Closed-form bounds for benzo[e]pyrene in the Hubbard model

The molecule is C₂₀H₁₂, with the SMILES c1ccc2c(c1)c1cccc3ccc4cccc2c4c31. Its 20 carbons, numbered in that order, have one π orbital each, and the 24 bonds are 1–2–3–4–5–6, 7–8–…–20, 1–6, 4–18, 5–7, 7–20, 11–20 and 14–19. The Hamiltonian is H = −t Σ hᵢⱼ + U Σ nᵢ↑nᵢ↓, where hᵢⱼ = Σσ (c†ᵢσ cⱼσ + h.c.) hops along a bond. Here t = 1 and U = 6, so energies are in units of t.

We bracket E₀, the lowest energy of this finite lattice model with 20 π electrons, from the bond graph and its spectrum. Working figures are rounded, while bounds come from interval arithmetic.

Bounds are rounded outwards (lower ones down, upper ones up), and working figures to the nearest. Gaps and percentages come from the printed bounds.

The graph is bipartite, with the 10 atoms 1, 3, 5, 8, 10, 12, 14, 16, 18 and 20 on one sublattice and 10 on the other, so by Lieb's theorem the ground state has spin 0. Its adjacency matrix A has no zero eigenvalues, and the eigenvalues are ±x, where y = x² solves y¹⁰ − 24y⁹ + 240y⁸ − … + 121 = 0. So x = 2.59354, 2.10364, 2.01507, 1.55594, 1.35086, 1.33393, 1 (twice), 0.71808 and 0.49697. Dropping the repulsion gives E₀ ≥ −2Σx ≥ −28.337.

At half filling the repulsion equals 3Σ(nᵢ − 1)². Shared equally among each atom's bonds, it leaves 24 dimers, whose lowest states are singlets at w/2 − √(w²/4 + 4), with w the mean of 6/degree over the two ends.

degrees | bonds | w | energy ≥
2 and 2 | 8 | 3 | −1.0000
2 and 3 | 8 | 5/2 | −1.1085
3 and 3 | 8 | 2 | −1.2361

These add up to −26.7568. Give each atom all of its repulsion and half of each hop. Its d neighbours act as one orbital with hopping √d/2, so that star's lowest energy is 1.5 − √(2.25 + d). With 12 of degree 2 and eight of degree 3, E₀ ≥ −12×0.5616 − 8×0.7913 = −13.0696.

Langer and Mattis's bound splits H − 30 by spin, into two copies of Tσ + 1.5Σsᵢ(nᵢσ − ½), where Tσ is one spin's hopping and sᵢ = 2nᵢ,−σ − 1 = ±1 is conserved. With s the diagonal matrix of those signs, each is at least −½tr√(A² + 2.25 − 1.5(As + sA)). Changing sign on one sublattice reverses only the last term, so by concavity it can be dropped:
E₀ ≥ 30 − tr√(A² + 2.25) ≈ 30 − 2(2.9961 + 2.5837 + 2.5121 + 2.1612 + 2.0186 + 2.0073 + 2×1.8028 + 1.6630 + 1.5802) = −12.2556, and the certified bound is E₀ ≥ −12.256.

For upper bounds, let the two spins fill the negative levels of −A with opposite staggered potentials ±Δ. At Δ = 2.6, with ω = √(x² + Δ²), each eigenvalue ±x contributes −x²/ω to the hopping energy and Δ/ω to the total staggered moment.

x | eigenvalues | ω | x²/ω | Δ/ω
2.59354 | 2 | 3.67239 | 1.83163 | 0.70799
2.10364 | 2 | 3.34444 | 1.32318 | 0.77741
2.01507 | 2 | 3.28945 | 1.23440 | 0.79041
1.55594 | 2 | 3.03001 | 0.79899 | 0.85808
1.35086 | 2 | 2.92999 | 0.62281 | 0.88738
1.33393 | 2 | 2.92222 | 0.60891 | 0.88973
1.00000 | 4 | 2.78568 | 0.35898 | 0.93334
0.71808 | 2 | 2.69734 | 0.19117 | 0.96391
0.49697 | 2 | 2.64707 | 0.09330 | 0.98222

The hopping energy is −14.84470, and the moment per atom is m = 0.872381. Each atom's double occupancy is (1 − mᵢ²)/4, and uneven moments only lower the total, so this spin-density wave's repulsion is at most 30(1 − m²) ≈ 7.16854, and E₀ ≤ −7.676. A self-consistent unrestricted determinant reaches −7.690, with |n↑ − n↓| = 0.89 (1, 2, 3, 6, 8, 9, 10, 12, 13, 15, 16, 17), 0.85 (19, 20) and 0.84 (4, 5, 7, 11, 14, 18) on the atoms in brackets.

A product of singlets puts the six-electron ground state on the hexagons {1, 2, 3, 4, 5, 6}, {7, 8, 9, 10, 11, 20} and {14, 15, 16, 17, 18, 19} (at most −2.6485 each) and the two-electron one on 12–13 (3 − √13 = −0.6056). The other five bonds average to zero, so E₀ ≤ −8.551.

With the product of singlets, −12.256 ≤ E₀ ≤ −8.551, a gap of 43% of that state's binding energy from separate atoms. Redoing the closed-form constructions at other U, with Δ retuned (to 0, the free determinant, for U ≤ 2), gives:

U | E₀ ≥ | ≤ spin-density wave | ≤ product of singlets | gap to the best of these
0.5 | −25.975 | −25.836 | −23.591 | 0.54%
1 | −23.880 | −23.336 | −21.364 | 2.3%
2 | −20.391 | −18.336 | −17.464 | 11%
4 | −15.465 | −11.008 | −11.834 | 31%
8 | −10.053 | −5.858 | −6.616 | 52%
16 | −5.674 | −2.981 | −3.427 | 66%